Delsarte–Yudin bounds for 75 particles on the sphere S² with the logarithmic repulsion −ln r

N = 75 classical particles lie on the unit sphere in ℝ³, and r is the chord between two. The energy E sums −ln r over all 2775 pairs, and E₀ is its minimum.

Bounds are rounded outwards (lower ones down, upper ones up). Gaps come from the printed bounds, and shares of the gap are rounded so that they add up.

With t = x·y = 1 − r²/2, a pair has f(t) = −½ ln(2 − 2t). The zonal polynomials of S² are P₁ = t, P₂ = (3t² − 1)/2, P₃ = (5t³ − 3t)/2, P₄ = (35t⁴ − 30t² + 3)/8, P₅ = (63t⁵ − 70t³ + 15t)/8, P₆ = (231t⁶ − 315t⁴ + 105t² − 5)/16, P₇ = (429t⁷ − 693t⁵ + 315t³ − 35t)/16, … By the addition theorem, each structure factor S_k = 1 + (2/75) Σ_pairs P_k(t) is a sum of squares. For h = Σ c_k P_k,
E = 2812.5 c₀ − 37.5 h(1) + Σ_pairs (f − h) + 37.5 Σ_(k≥1) c_k S_k,
so E₀ ≥ 2812.5 c₀ − 37.5 h(1) if h ≤ f and c₁, c₂, … ≥ 0.

Where should h touch f? The uniform moments are ⟨t^j⟩ = 0, 1/3, 0, 1/5, 0, 1/7, 0, 1/9, 0, … If S₁ to S_m vanished, a particle's 74 partners would have Σ t^j = 75⟨t^j⟩ − 1 = −1, 24, −1, 14, −1, 68/7, −1, 22/3, −1, … up to j = m. Rule m, the Gauss or Radau quadrature for these sums, puts w partners at each root t of a polynomial. As f's derivatives are nonnegative, its Hermite interpolant there is an h ≤ f. Each has c_k ≥ 0, and proves E₀ ≥ 37.5 Σ w f. The last column is the rule's own 1 + Σ w P_(m+1)(t), which no real configuration can make negative. The table skips some m, and its entries are calculated from the unrounded t and w.
m | polynomial | t (w) | f(t) | lower bound | S_(m+1)
1 | 74t + 1 | −0.014 (74) | −0.3533 | −981 | −36
2 | (t + 1)(73t − 23) | −1 (18.49), 0.315 (55.51) | −0.6931, −0.1574 | −809 | −39
3 | 71t² + 2t − 23 | −0.583 (36.96), 0.555 (37.04) | −0.5764, 0.05855 | −717.6 | −27
4 | (t + 1)(115t² − 42t − 23) | −1 (8.21), −0.300 (37.87), 0.666 (27.92) | −0.6931, −0.4779, 0.2012 | −681.4 | −29
6 | (t + 1)(147t³ − 55t² − 63t + 11) | −1 (4.61), −0.582 (24.25), 0.162 (28.65), 0.795 (16.48) | −0.6931, −0.5760, −0.2584, 0.4455 | −646.0 | −23
7 | 413t⁴ + 28t³ − 342t² − 12t + 33 | −0.864 (12.81), −0.352 (24.02), 0.316 (24.05), 0.831 (13.12) | −0.6578, −0.4973, −0.1564, 0.5432 | −637.8 | −19
11 | 3003t⁶ + 462t⁵ − 3885t⁴ − 420t³ + 1225t² + 70t − 55 | −0.934 (6.23), −0.671 (13.13), −0.261 (17.04), 0.203 (17.09), 0.617 (13.36), 0.893 (7.14) | −0.6765, −0.6034, −0.4625, −0.2330, 0.1329, 0.7710 | −627.24 | −12
14 | degree 8 | −1 (1.07), −0.897 (6.38), …, 0.379 (12.85), 0.688 (10.04), 0.904 (5.99) | −0.6931, −0.6666, …, −0.1084, 0.2350, 0.8226 | −626.232 | −2.8
15 | degree 8 | −0.971 (2.79), −0.845 (6.66), …, 0.388 (12.49), 0.690 (9.89), 0.904 (5.96) | −0.6859, −0.6529, …, −0.1009, 0.2390, 0.8239 | −626.215 | 8.7
At m = 16, the rule has a root outside (−1, 1). Rule 15 has S₁₇ = 13, S₁₈ = −8.2, S₁₉ = −1.9, S₂₀ = 1.4, S₂₁ = −1.3.

For an explicit h of degree 6, round the nodes to −1, −0.6, −0.6, 0.2, 0.2, 0.8, 0.8 (doubled where h is tangent). Calculated unrounded and shown to 4 decimals, f's divided differences are
order 0: −0.6931, −0.5816, −0.5816, −0.235, −0.235, 0.4581, 0.4581
order 1: 0.2789, 0.3125, 0.4332, 0.625, 1.1552, 2.5
order 2: 0.0839, 0.1509, 0.2397, 0.8837, 2.2413
order 3: 0.0558, 0.111, 0.46, 2.2625
order 4: 0.046, 0.2493, 1.2875
order 5: 0.1129, 0.7416
order 6: 0.3493
h = −0.6931 + 0.2789(t + 1) + 0.0839(t + 1)(t + 0.6) + 0.0558(t + 1)(t + 0.6)² + 0.046(t + 1)(t + 0.6)²(t − 0.2) + 0.1129(t + 1)(t + 0.6)²(t − 0.2)² + 0.3493(t + 1)(t + 0.6)²(t − 0.2)²(t − 0.8)
= −0.3495 + 0.5211t + 0.2591t² − 0.0335t³ − 0.0022t⁴ + 0.4622t⁵ + 0.3493t⁶
= −0.2137 + 0.6991 P₁ + 0.3378 P₂ + 0.192 P₃ + 0.1084 P₄ + 0.0587 P₅ + 0.0242 P₆.
Here f − h = (t + 1)(t + 0.6)²(t − 0.2)²(t − 0.8)² f⁽⁷⁾(ξ)/5040 ≥ 0, h(1) = 1.21 and E₀ ≥ −647.

Rule 15 violates S₁₈ ≥ 0. Linear programs go further, with h ≤ f proved in interval arithmetic.
degree | k > 15 held at S_k ≈ 0 | nearest shells t (w) with w ≥ 0.01, uncertified | lower bound | next S_k ≤ −0.002 (k ≤ 40) | seconds
18 | 18 | 0.39 (12.4), 0.69 (9.86), 0.904 (5.95) | −626.213 | S₁₉ = −10 | 0.08
19 | 18, 19 | 0.395 (12.07), 0.691 (9.79), 0.904 (5.95) | −626.210 | S₂₀ = −8.8 | 0.07
20 | 18, 19, 20 | 0.409 (10.95), 0.693 (9.67), 0.904 (5.93) | −626.204 | S₂₁ = −7.5 | 0.09
21 | 18, 19, 20, 21 | 0.446 (7.26), 0.695 (9.43), 0.904 (5.92) | −626.198 | S₂₂ = −6.2 | 0.1
40 | 17, 18, 19, 20, 21, 22, 23, 24, 25, 29, 30, 31, 35, 36, 37, 38, 39, 40 | 0.638 (5.02), 0.72 (5.63), 0.905 (5.83) | −626.175 | – | 0.2

The best of 1000 numerical descents has, numerically, the point group D3, 13 kinds of site and the Delaunay coordinations 5 (×12), 6 (×63), with t from −0.998 to 0.923. Its verified energy gives −626.175 ≤ E₀ ≤ −626.023. Random positions average −535.98, so the correlation energy (the amount that the upper bound saves) is 90.04. Relative to the correlation energy, the gap is 394% at degree 1, 203% at 2, 102% at 3, 62% at 4, 22% at 6, 13% at 7, 1.4% at 11, 0.23% at 14, 0.21% at 15, 0.21% at 18, 0.21% at 19, 0.20% at 20, 0.19% at 21 and 0.17% at 40.

Of the remaining gap of 0.152, Σ (f − h) supplies 48.3% (all shares are uncertified, and from unrounded values). Here the trial's pairs are assigned to the relaxed optimum's nearest shell in t, for the first 7 of 18:
r | partners, relaxed | partners, trial | share of gap
0.437 | 5.83 | 5.84 | 42.0%
0.748 | 5.63 | 5.52 | 4.6%
0.851 | 5.02 | 5.04 | 0.1%
0.980 | 0.11 | 1.44 | under 0.1%
1.105 | 9.99 | 8.16 | 0.1%
1.229 | 3.63 | 4.72 | under 0.1%
1.353 | 1.56 | 2.72 | under 0.1%
The S_k supply 51.7%, with 24.8% from those that the next table leaves out. Forbidding P_k at degree 40 adds the last column to the relative gap. A 0 means zero within the solvers' tolerance.
k | c_k | relaxed S_k | trial S_k | share of gap | loss
1 | 0.730 | 0 | 0 | 0% | 1100%
2 | 0.383 | 0 | 5.8×10⁻⁶ | 0.1% | 333%
12 | 0.00466 | 0 | 0.045 | 5.2% | 0.98%
13 | 0.00193 | 0 | 0.040 | 1.9% | 0.44%
14 | 0.000539 | 0 | 0.12 | 1.6% | 0.082%
15 | 0 | 0.49 | 3.8 | 0% | 0
16 | 0 | 13 | 6.8 | 0% | 0
17 | 0.000190 | 0 | 1.5 | 7.2% | 0.0019%
18 | 0.000431 | 0 | 0.39 | 4.1% | 0.022%
19 | 0.000564 | 0 | 0.48 | 6.8% | 0.020%

No slack term can exceed the gap, so a ground state has every r ≥ 0.21 (by interval bounds on the last f − h; the trial's least is 0.393) and S₁ ≤ 0.152/(37.5c₁) ≤ 0.0056, or |Σx| ≤ 0.65.